The first electron miniband of an InGaAs-based superlattice with four layers in 12.7 nm

At zero in-plane momentum, an electron's envelope u(z) has H = −(d/dz) p (d/dz) + V, with p = (38.1/m) meV nm² for a relative mass m. These model layers repeat without end:

layer | material | d (nm) | V (meV) | m
1 | In0.52Al0.48As | 1.5 | 520 | 0.075
2 | In0.53Ga0.47As | 5 | 0 | 0.043
3 | In0.52Al0.48As | 1.2 | 520 | 0.075
4 | In0.53Ga0.47As | 5 | 0 | 0.043

Enclose miniband 1 for all Bloch vectors, in meV.

All bounds are rounded outwards (lower ones down, upper ones up). Widths, gaps and percentages come from the printed bounds.

A free (Neumann) cut lets u jump, so it can only lower the levels. A hard (Dirichlet) one forces u = 0, and can only raise them. Neither leaves any dependence on the Bloch vector. Cutting all four interfaces leaves boxes with levels V + p(jπ/d)², from j = 0 if free and j = 1 if hard. Here p ≈ 508, 886, 508, 886 and pπ²/d² ≈ 2228, 350, 3482, 350. Rounded outwards, the free levels start 0, 0 and the hard ones 350, 350.

Cutting through the middles of layers 1 and 3 leaves two wells.

between layers | lowest free levels ≥ | lowest hard levels ≤
1 and 3 | 82.8, 406.5 | 179.1, 741.9
3 and 1 | 82.8, 406.5 | 179.1, 741.9

Sorted, these put miniband 1 in [82.8, 179.1] and miniband 2 above 82.8, which doesn't separate them.

Each level is certified by a count. A layer's solution with end values u and w gives ⟨H − E⟩ = a(u² + w²) − 2buw, where q = √(|E − V|/p), a = pq cot qd and b = pq/sin qd (hyperbolic if E < V). Adding these forms gives an exact Schur complement, a cyclic matrix in which neighbouring interfaces couple by −b (the last by +b if u is antiperiodic). So the levels below E number Σ ⌊qd/π⌋, over layers with E > V, plus that matrix's negative pivots (Wittrick–Williams).

By Floquet theory the bottom of miniband 1 is the first periodic level. At E = 82.8, with p and q unrounded in the later columns:

layer | E − V | q | qd | a | b
1 | −437.2 | 0.9277 | 1.392 | 533.41 | 249.85
2 | 82.8 | 0.3057 | 1.528 | 11.47 | 271.10
3 | −437.2 | 0.9277 | 1.113 | 585.28 | 347.07
4 | 82.8 | 0.3057 | 1.528 | 11.47 | 271.10

From the interface before layer 1, the diagonal is 544.88, 544.88, 596.75, 596.75 and the corner entry −271.10. These rounded entries have pivots 545, 430, 426, 1.1, of the same signs as the exact ones, so the count is 0 + 0 = 0 and the bottom is above 82.8.

The top of miniband 1 is the first antiperiodic level. At E = 114:

layer | E − V | q | qd | a | b
1 | −406 | 0.8940 | 1.341 | 520.86 | 255.05
2 | 114 | 0.3587 | 1.793 | −71.96 | 325.87
3 | −406 | 0.8940 | 1.073 | 574.50 | 351.85
4 | 114 | 0.3587 | 1.793 | −71.96 | 325.87

From the interface before layer 1, the diagonal is 448.90, 448.90, 502.54, 502.54 and the corner entry 325.87. These rounded entries have pivots 449, 304, 153, −0.32, of the same signs as the exact ones, so the count is 0 + 1 = 1 and the top is below 114.

Bisecting on the same count gives the levels for each choice of cut:

cut at | bottom ≥ | top ≤ | excess over the last row's width | time
every interface | 0 | 350 | 1025% | –
every barrier | 82.8 | 179.1 | 209% | 0.1 s
middle of layer 1 only | 82.86 | 113.98 | none to these digits | 57 ms on average
middle of layer 2 only | 82.4 | 119.8 | 20% | –
middle of layer 3 only | 82.8 | 125.8 | 38% | –
middle of layer 4 only | 82.4 | 119.8 | 20% | –
no cut | 82.86 | 113.98 | – | 43 ms

With no cut, the bottom is also at most 82.87 and the top at least 113.97, so the width lies in [31.10, 31.12]. Miniband 2 starts in [125.79, 125.80], so the gap above lies in [11.81, 11.83].